The transverse-field Ising model on a ring of 3 diamonds, at Γ = 0.5

With Pauli matrices on 9 sites, H = C − Γ Σ Xᵢ and C = Σ J ZᵢZⱼ over 15 bonds:
J = 2 on 2–3, 8–9
J = 1 on 1–2, 1–3, 1–8, 1–9, 2–4, 3–4, 4–5, 4–6, 5–6, 5–7, 6–7, 7–8, 7–9
Bound the lowest energy E₀.

Bounds are rounded outwards (lower ones down, upper ones up), and the values g(b) are rounded down before they are summed. Errors come from the printed bounds.

C is least, −7, in 26 configurations, such as {1,4,7} down, which frustrates 2–3, 5–6, 8–9. So −7 − 9×0.5 = −11.5 ≤ E₀ ≤ −7. Give each site half of its bonds' energy, of size at most ½Σ|J|. Xᵢ anticommutes with that, so E₀ ≥ −2×√(0.5² + 1.5²) − 7×√(0.5² + 2²) ≥ −17.594. That ignores frustration. Sharing out only 0.1C, and bounding the rest by C's minimum, E₀ ≥ −0.9×7 − 2×√(0.5² + 0.15²) − 7×√(0.5² + 0.2²) ≥ −11.114.

No off-diagonal element is positive, so E₀ ≥ min Hψ/ψ over configurations, for any ψ > 0 (Barta). Take ψ = r^(C/2) with r = 0.63. If flipping site i raises C by 2bᵢ, then Hψ/ψ = Σ g(bᵢ) with g(b) = −b/2 − 0.5×0.63ᵇ, which is at least −2.079 at b = 4, −1.626 at 3, −1.199 at 2, −0.815 at 1, −0.5 at 0, −0.294 at −1, −0.26 at −2, −0.5 at −3, −1.175 at −4. The worst configuration at each value of C:
C | configurations | down spins of the worst | Hψ/ψ
−7 | 26 | {1,4,7} | 3g(4) + 2g(1) + 4g(0) ≥ −9.867
−5 | 100 | {2,5,8} | 2g(4) + g(3) + 5g(0) + g(−1) ≥ −8.578
−3 | 64 | {2,4,7} | g(4) + 3g(2) + 2g(1) + 3g(−2) ≥ −8.086
−1 | 80 | {1,2,5} | g(3) + 3g(2) + g(0) + g(−1) + 3g(−2) ≥ −6.797
1 | 94 | {2,5,6} | g(4) + g(2) + 2g(1) + 2g(0) + g(−2) + 2g(−4) ≥ −8.518
3 | 56 | {2,5} | g(4) + g(3) + 2g(0) + g(−1) + 2g(−2) + 2g(−4) ≥ −7.869
5 | 32 | {2,4} | 3g(2) + 2g(−1) + g(−2) + 3g(−4) ≥ −7.97
7 | 16 | {4,5} | g(2) + 2g(1) + 3g(−2) + 3g(−4) ≥ −7.134
9 | 38 | {5,6} | 2g(1) + 2g(0) + 5g(−4) ≥ −8.505
11 | 4 | {5} | g(3) + g(−1) + 2g(−2) + 5g(−4) ≥ −8.315
17 | 2 | {} | 2g(−3) + 7g(−4) ≥ −9.225
So Barta's bound is E₀ ≥ −9.867.

The eigenvector certifies −8.97768 ≤ E₀ ≤ −8.97767. It has mean X ≈ 0.56, and weight ≈ 0.81 on the 26 minima of C. Optimized Barta and Rayleigh bounds, with sizes counted after symmetry, and errors from that upper end relative to the 1.97767 that it gains below −7:
  log ψ ∝ C (1 parameter): −9.857 (44%) and −8.646 (17%)
  a weight per bond (5 parameters): −9.379 (20%) and −8.846 (6.7%)
  + ZᵢZⱼ at distance 2 (9 parameters): −9.118 (7.1%) and −8.957 (1.0%)
  + all ZᵢZⱼ (11 parameters): −9.098 (6.1%) and −8.963 (0.74%)
  + any function of each bᵢ (17 parameters): −9.012 (1.7%) and −8.9723 (0.27%)
Minimizing ⟨H⟩ subject only to ⟨O†O⟩ ≥ 0 needs no enumeration. It gives −10.045 (54%; 37 moments) with O spanned by 1 and single Paulis, −9.453 (24%; 75 moments) with bond ZZ too and −8.994 (0.83%; 380 moments, 0.4 s) with all bond strings.

The two simple lower bounds at other fields, each retuned, with wC shared out among the sites and the rest bounded by C's minimum:
Γ | w | anticommutation ≥ | r | Barta ≥ | E₀ ≤
0.25 | 0.05 | −9.06 | 0.54 | −8.34 | −7.85
1 | 0.25 | −15.22 | 0.727 | −13.30 | −12.07
3 | 0.7 | −31.64 | 0.8674 | −29.30 | −28.40
10 | 1 | −91.62 | 0.9533 | −90.85 | −90.48